Moment hierarchy for the transverse-field Ising ferromagnet on the staggered dimer square lattice, J = (−0.3, −1, −0.5), h = 1.5

Spins 1/2 with Pauli matrices X, Y, Z sit on the infinite staggered dimer square lattice. Its 2D cell has two sites (A1, A2), and A2(−1,1) is A2 shifted by (−1,1) cells. Each cell's four bonds form three symmetry classes:
class 1, J₁ = −0.3: A1–A2 (making dimers)
class 2, J₂ = −1: A1–A2(−1,1) (making dimers)
class 3, J₃ = −0.5: A1–A2(−1,0), A1–A2(0,1) (making chains)
H = Σ J ZᵢZⱼ − h Σ Xᵢ counts each bond once, with h = 1.5. Bound the ground-state energy per site, e.

Bounds and proved ranges are rounded outwards (lower ends down, upper ends up), and a tiny safety margin can shift even round values. Gaps and percentages come from the printed numbers.

Let z₁, z₂, z₃ be the means of ⟨ZZ⟩ over each class and x that of ⟨X⟩ over the sites. Then e = −0.15 z₁ − 0.5 z₂ − 0.5 z₃ − 1.5 x. A site's X term anticommutes with its half of its bonds, of norm 1.15. Their squares add, so e ≥ −√(1.5² + 1.15²) ≥ −1.8902.

Any state bounds e from above. These repeat a unit along the given cell vectors, perhaps with commuting or disjoint gates on top, so that interval arithmetic can evaluate them on the infinite lattice.
optimized unit | repeated by | e ≤
two unentangled spins | (1,0) (0,1) | −1.6391
two spins with 4 commuting gates exp(−iθSᶻSᶻ), one a bond, in local axes | (1,0) (0,1) | −1.6632
one 16-site cluster | (2,−2) (1,3) | −1.6607
one 16-site cluster joined by three 4-site gates | (3,−2) (1,2) | −1.6648

The matrix ⟨P†Q⟩ over any list of operators is positive semidefinite in every state. A ground state averaged over symmetries keeps its energy, so entries can be equated under translations and 4 point operations, and many vanish or coincide by spin symmetries and time reversal. Optimizing over the remaining entries, or moments, is a semidefinite program, whose dual certificate is verified in interval arithmetic. The list is centred on A1, with 1 included, and reach is the sum of an operator's sites' distances from the centre, in bonds. For example, with A1, A2, A2(−1,1), A2(−1,0) as sites 0 to 3, the matrix's real part includes
P \ Q | Z₀ | Z₁ | Z₂ | Z₃ | iY₀
Z₀ | 1 | z₁ | z₂ | z₃ | x
Z₁ | z₁ | 1 | ⟨Z₁Z₂⟩ | ⟨Z₁Z₃⟩ | 0
Z₂ | z₂ | ⟨Z₁Z₂⟩ | 1 | ⟨Z₁Z₃⟩ | 0
Z₃ | z₃ | ⟨Z₁Z₃⟩ | ⟨Z₁Z₃⟩ | 1 | 0
iY₀ | x | 0 | 0 | 0 | 1

rung | operators added (how many) | moments | e ≥ | relative gap to −1.6648 | uncertified z₁, z₂, z₃, x | seconds
1 | X, Y, Z to reach 1 (15); H's own bond strings to reach 1 (4) | 26 | −1.7425 | 4.7% | 0.50, 0.57, 0.52, 0.75 | <0.1
2 | X, Y, Z to reach 2 (39); H's own bond strings to reach 3 (16) | 115 | −1.7041 | 2.4% | 0.48, 0.56, 0.51, 0.73 | <0.1
3 | other Pauli strings on bonds to reach 1 (32) | 236 | −1.6893 | 1.5% | 0.45, 0.53, 0.47, 0.75 | <0.1
4 | products of spins two steps apart to reach 2 (126) | 894 | −1.6834 | 1.1% | 0.43, 0.52, 0.45, 0.76 | 0.4
5 | three-spin products to reach 2 (162) | 1056 | −1.6817 | 1.0% | 0.42, 0.51, 0.45, 0.76 | 1
6 | X, Y, Z to reach 5 (183); other Pauli strings on bonds to reach 3 (128) | 6950 | −1.6719 | 0.43% | 0.44, 0.52, 0.46, 0.74 | 48
Three-spin products live on connected triples.

Starting from rung 5's −1.6817, each group of operators is either dropped or extended by one shell, and the extensions' gains were used to choose rung 6:
operators | e ≥ if dropped | next reach (how many) | moments | e ≥ if extended
X, Y, Z | −1.6819 | 3 (75) | 2150 | −1.6763
H's own bond strings | −1.6825 | 5 (36) | 1755 | −1.6816
other Pauli strings on bonds | −1.6822 | 3 (128) | 2834 | −1.6798
products of spins two steps apart | −1.6850 | not run | – | –
three-spin products | −1.6834 | not run | – | –
Dropping products of spins two steps apart costs most, 0.0033 or 20% of that rung's gap. Of the extensions that were run, that of X, Y, Z gains most, 0.0054 or 32% of that rung's gap. Adding other Pauli strings on bonds gained 0.0148 at first, but only 0.0005 of that is lost by dropping them now.

Rung 6 raises the −1.8902 found by hand to −1.6719, with a separate certificate that isn't printed. So −1.6719 ≤ e ≤ −1.6648, which is 0.0257 to 0.0328 below the unentangled state's −1.6391. Quantum Monte Carlo on 968 sites at temperature 1/10 gives an uncertified −1.6666 ± 0.0005. Minimizing and maximizing a mean under rung 5 and e ≤ −1.6648 bounds it too.
symmetry-averaged mean | rung 6, uncertified | best trial state | proved range
z₁ | 0.437 | 0.450 | 0.182 to 0.624
z₂ | 0.524 | 0.540 | 0.329 to 0.670
z₃ | 0.461 | 0.483 | not run
x | 0.743 | 0.724 | 0.619 to 0.886
ZZ on A1–A1(1,0) (2 steps) | 0.423 | not run | 0.185 to 0.613
ZZ on A1–A1(1,1) (2 steps) | 0.405 | not run | 0.127 to 0.613
ZZ on A1–A2(1,0) (3 steps) | 0.397 | not run | 0.093 to 0.624
ZZ on A1–A2(−2,0) (3 steps) | 0.401 | not run | not run
ZZ on A1–A1(2,0) (4 steps) | 0.395 | not run | not run

At other values of h, rung 5 and a state with commuting gates, its repeating unit and angles chosen afresh for each row, give these bounds, beside the rung's uncertified means:
h | e ≥ | e ≤ | relative gap | z₁ | z₂ | z₃ | x | ZZ on A1–A1(1,0)
0 | −1.1501 | −1.1499 | 0.017% | 1.00 | 1.00 | 1.00 | 0.00 | 1.00
0.5 | −1.2048 | −1.2046 | 0.017% | 0.95 | 0.95 | 0.95 | 0.22 | 0.95
1 | −1.3751 | −1.3721 | 0.22% | 0.78 | 0.80 | 0.78 | 0.47 | 0.78
2 | −2.1115 | −2.0946 | 0.81% | 0.16 | 0.29 | 0.20 | 0.92 | 0.13
2.5 | −2.5842 | −2.5770 | 0.28% | 0.09 | 0.21 | 0.12 | 0.96 | 0.06
3.5 | −3.5582 | −3.5558 | 0.067% | 0.05 | 0.15 | 0.08 | 0.98 | 0.03